12 repelling beads joined by 11 springs into a tree

Classical beads a to l move in three dimensions. Each of the springs ab, bc, bl, cd, ck, de, dg, di, ef, gh, ij has the energy r²/2, and each of the 66 pairs of beads adds 1/r³, r being their distance. Springs can cross. Enclose the lowest energy E₀.

Bounds are rounded outwards (lower ones down, upper ones up), the best c down, and energies in other dimensions up. Unless stated otherwise, gaps come from the printed bounds, and shares of the gap are rounded so that they add up.

For any w > 0, 1/r³ ≥ m(w) − wr²/2 with m = (5/2)(w/3)^(3/5), and equality at w = 3/r⁵. Giving each pair a weight w leaves Σ m(w) plus a quadratic form in the positions, with the matrix Ω = L − L(w), where L is the springs' graph Laplacian and L(w) that of the weights. So Ω ⪰ 0 proves E₀ ≥ Σ m(w).

Equal weights. The degrees are 1, 3, 3, 4, 2, 1, 2, 1, 2, 1, 1, 1, and det(λ − L) = λ(λ − 1)(λ² − 3λ + 1)²(λ⁶ − 15λ⁵ + 83λ⁴ − 209λ³ + 238λ² − 104λ + 12). Its lowest nonzero root, 0.176158, must cover the eigenvalue 12w of L(w), so w = 0.01467 (rounded down) and E₀ ≥ 6.77.

Paths. There are 11, 15, 19, 15, 6 pairs at graph distances D = 1, 2, 3, 4, 5. Try w = c/D⁵. By Cauchy–Schwarz a pair's r² is at most D times the sum of r² along a shortest path, so it loads each spring there by c/D⁴, shared equally among such paths. The loads, divided by c, are
cd: 1 + 5/16 + 11/81 + 12/256 + 6/625 = 1.5048
bc: 1 + 4/16 + 7/81 + 9/256 + 6/625 = 1.3812
de dg di: 1 + 4/16 + 7/81 + 6/256 + 2/625 = 1.3631
ck: 1 + 2/16 + 5/81 + 3/256 = 1.1984
ab bl: 1 + 2/16 + 2/81 + 3/256 + 3/625 = 1.1662
ef gh ij: 1 + 1/16 + 3/81 + 4/256 + 2/625 = 1.1184
Loads up to 1 keep Ω ⪰ 0, so c ≈ 0.665. The unrounded c gives m ≈ 1.0120, 0.1265, 0.0375, 0.0158, 0.0081 and E₀ ≥ 14.02. Testing Ω directly allows c = 0.7708, for 15.33.

Free weights. E is convex in the Gram matrix of the beads, so its minimum in 11 dimensions is easy to find, and its unrounded distances give the best w, here rounded down.
pairs | D | r | w | m | r in 3D
ab bl | 1 | 1.306 | 0.788 | 1.1209 | 1.31
bc | 1 | 1.386 | 0.587 | 0.9394 | 1.39
cd | 1 | 1.436 | 0.49 | 0.8429 | 1.44
ck | 1 | 1.318 | 0.754 | 1.0917 | 1.32
de dg di | 1 | 1.375 | 0.61 | 0.9613 | 1.37–1.38
ef gh ij | 1 | 1.280 | 0.872 | 1.1912 | 1.28
ac cl | 2 | 2.404 | 0.0373 | 0.1798 | 2.41
al | 2 | 2.099 | 0.0735 | 0.2700 | 2.09
bd | 2 | 2.616 | 0.0244 | 0.1393 | 2.64
bk | 2 | 2.182 | 0.0606 | 0.2405 | 2.14
ce cg ci | 2 | 2.344 | 0.0424 | 0.1941 | 2.34–2.39
df dh dj | 2 | 2.655 | 0.0227 | 0.1334 | 2.65–2.66
dk | 2 | 2.343 | 0.0424 | 0.1941 | 2.36
eg ei gi | 2 | 2.193 | 0.0591 | 0.2369 | 2.16–2.21
ad dl | 3 | 3.517 | 0.00557 | 0.0574 | 3.55
ak kl | 3 | 3.026 | 0.0118 | 0.0901 | 2.97
be bg bi | 3 | 3.370 | 0.00689 | 0.0653 | 3.10–3.56
cf ch cj | 3 | 3.493 | 0.00576 | 0.0586 | 3.49–3.57
eh ej fg fi gj hi | 3 | 3.295 | 0.00772 | 0.0699 | 3.25–3.31
ek gk ik | 3 | 3.086 | 0.0107 | 0.0850 | 2.86–3.59
ae ag ai el gl il | 4 | 4.186 | 0.00233 | 0.0340 | 3.85–4.68
bf bh bj | 4 | 4.380 | 0.00186 | 0.0297 | 3.99–4.64
fh fj hj | 4 | 4.203 | 0.00228 | 0.0336 | 4.13–4.23
fk hk jk | 4 | 4.101 | 0.00258 | 0.0362 | 3.77–4.82
af ah aj fl hl jl | 5 | 5.099 | 0.00087 | 0.0189 | 4.56–5.84
Ω has the diagonal 0.074, 0.726, 0.95, 1.534, 0.32, 0.073, 0.32, 0.073, 0.32, 0.073, 0.08, 0.074, and exact elimination finds only the positive pivots 0.07, 0.120, 0.150, 0.401, 0.192, 0.002, 0.136, 0.0007, 0.008, 0.0002, 0.0002. So E₀ ≥ 16.427. Weights of 14 digits (0.02 s) give 16.435, and with the best of 150 descents in 3D,
16.435 ≤ E₀ ≤ 16.462.

Relative to the upper bound, the gap is 59% with equal weights, 15% with paths, 6.9% with the best c and 0.16% with free weights. The relaxed optimum spans 5 dimensions (numerically), with Σx² = 32.5, 11.2, 11.2, 4.03, 2.20 along its principal axes. The trial has Σx² = 34.5, 13.9, 13.6. Of the gap, from unrounded values, 1.6% is the quadratic form Ω, and the tangents lose 98.4%, led by the rows of ek (32.6%), fk (16.5%) and ae (15.1%). The best energies found in 1D (41.978) and in 2D (16.758) obey the same bound.